Cutting an acyclic C₁₄H₁₆ hydrocarbon into fragments: lower bounds in the Hubbard model

The molecule is C₁₄H₁₆, with the SMILES C=CC=CC=CC(C=C)=CC(=C)C=C. Its 14 carbons, numbered in that order, have one π orbital each, and the 13 bonds are 1–2–…–9, 10–11–12, 13–14, 7–10 and 11–13. The Hamiltonian is H = −Σ tᵢⱼhᵢⱼ + U Σ nᵢ↑nᵢ↓, where hᵢⱼ = Σσ (c†ᵢσ cⱼσ + h.c.) hops along a bond. The hopping tᵢⱼ is 0.9 on 2–3, 4–5, 6–7, 7–8, 10–11 and 11–13, and 1.1 on the other bonds, with U = 12.

We bound E₀, the lowest energy of this finite lattice model with 14 π electrons, using interacting pieces of at most five atoms.

Bounds are rounded outwards (lower ones down, upper ones up). Gaps and percentages come from the printed numbers.

From above, the best determinant found, which breaks spin symmetry with |n↑ − n↓| up to 0.98, gives −2.206 and a matrix-product state of bond dimension 200 gives E₀ ≤ −3.252, with a hopping energy of −6.32. For a lower bound, put xᵢ = nᵢ − 1 and qᵢ = xᵢ²/2. Since Σxᵢ = 0, the on-site terms equal 12Σqᵢ. If H is cut into pieces, E₀ is at least the sum of their lowest eigenvalues, each taken over all electron numbers N and spins S (Anderson's bound).

Start with the bonds. Each term is shared equally among those of the 13 pieces that contain it. Like pieces share a row.

piece | how many | N, S | energy ≥
−1.1h₁₂ + 12q₁ + 6q₂ | 3 | 2, 0 | −0.5090
−0.9h₂₃ + 6(q₂ + q₃) | 2 | 2, 0 | −0.4986
−1.1h₃₄ + 6(q₃ + q₄) | 2 | 2, 0 | −0.7203
−0.9h₆₇ + 6q₆ + 4q₇ | 4 | 2, 0 | −0.5806
−1.1h₇,₁₀ + 4q₇ + 6q₁₀ | 1 | 2, 0 | −0.8302
−1.1h₁₁,₁₂ + 4q₁₁ + 12q₁₂ | 1 | 2, 0 | −0.5651

So E₀ ≥ −3×0.5090 − 2×0.4986 − 2×0.7203 − 4×0.5806 − 0.8302 − 0.5651 = −7.6825. The pieces' ground states disagree: ⟨q₈⟩ is 0.025 in {8, 9} but 0.047 in {7, 8} (the trial state has 0.019). Moving a little of a term to the piece where it contributes the higher energy raises the sum.

The next table tunes the shares, then adds a free-electron piece that spans the whole graph (its minimum is −Σ|one-electron levels|), and then lets overlapping pieces trade terms Sᵢ·Sⱼ, xᵢxⱼ and longer hops that cancel in the sum. A piece that lies inside a larger one is dropped.

pieces | how many | atoms in each | equal | tuned | free piece | trades | gap/hopping energy | seconds
bonds | 13 | 2 | −7.683 | −7.503 | −7.503 | −7.503 | 67% | 2.1
stars (an atom and its neighbours) | 10 | 3–4 | −4.673 | −3.535 | −3.535 | −3.504 | 4.0% | 4.3
connected triples | 14 | 3 | −5.035 | −3.769 | −3.769 | −3.730 | 7.6% | 6.4
connected sets of four | 16 | 4 | −4.678 | −3.450 | −3.450 | −3.394 | 2.2% | 23
bonds with all their neighbours | 9 | 4–5 | −4.389 | −3.376 | −3.376 | −3.350 | 1.6% | 13

For the bonds with all their neighbours, the three steps remove 89%, 0% and 2% of the equal shares' gap.

Here is a whole certificate on the bonds with all their neighbours, with the shares from the column “tuned” rounded. A piece's slack is its mean in the trial state less its bound.

piece | copies | N, S | energy ≥ | slack
−1.1h₁₂ − 0.74h₂₃ − 0.28h₃₄ + 12q₁ + 12.02q₂ + 6.22q₃ − 0.13q₄ | 1 | 4, 0 | −0.576 | 0.007
−0.16h₂₃ − 0.51h₃₄ − 0.23h₄₅ − 0.02q₂ + 5.2q₃ + 5.85q₄ + 0.19q₅ | 1 | 4, 0 | −0.229 | 0.016
−0.31h₃₄ − 0.45h₄₅ − 0.26h₅₆ + 0.58q₃ + 6.05q₄ + 5.83q₅ − 0.11q₆ | 1 | 3, 1/2 or 5, 1/2 | −0.265 | 0.019
−0.22h₄₅ − 0.56h₅₆ − 0.21h₆₇ + 0.23q₄ + 5.85q₅ + 6.01q₆ − 0.03q₇ | 1 | 4, 0 | −0.256 | 0.017
−0.28h₅₆ − 0.4h₆₇ − 0.13h₇₈ − 0.23h₇,₁₀ + 0.13q₅ + 5.96q₆ + 4.25q₇ − 0.01q₈ + 0.73q₁₀ | 1 | 4, 0 or 6, 0 | −0.253 | 0.024
−0.15h₆₇ − 0.65h₇₈ − 0.22h₇,₁₀ − 1.1h₈₉ − 0.01q₆ + 4.09q₇ + 11.91q₈ + 12q₉ + 0.68q₁₀ | 1 | 5, 1/2 | −0.564 | 0.012
−0.14h₆₇ − 0.12h₇₈ − 0.4h₇,₁₀ − 0.16h₁₀,₁₁ + 0.15q₆ + 3.7q₇ + 0.1q₈ + 4.87q₁₀ | 1 | 5, 1/2 | −0.193 | 0.019
−0.25h₇,₁₀ − 0.46h₁₀,₁₁ − 0.55h₁₁,₁₂ − 0.2h₁₁,₁₃ − 0.01(q₇ + q₁₃) + 5.74(q₁₀ + q₁₁) + 6.18q₁₂ | 1 | 4, 0 or 6, 0 | −0.357 | 0.013
−0.28h₁₀,₁₁ − 0.55h₁₁,₁₂ − 0.7h₁₁,₁₃ − 1.1h₁₃,₁₄ − 0.02q₁₀ + 6.26q₁₁ + 5.82q₁₂ + 12.01q₁₃ + 12q₁₄ | 1 | 5, 1/2 | −0.691 | 0.003

So E₀ ≥ −0.576 − 0.229 − 0.265 − 0.256 − 0.253 − 0.564 − 0.193 − 0.357 − 0.691 = −3.384. The slacks add up to 0.130, which is this certificate's gap up to rounding, and 18% of that lies in the piece on {5, 6, 7, 8, 10}. The best entry in the table of all the cuts gives −3.350 ≤ E₀ ≤ −3.252.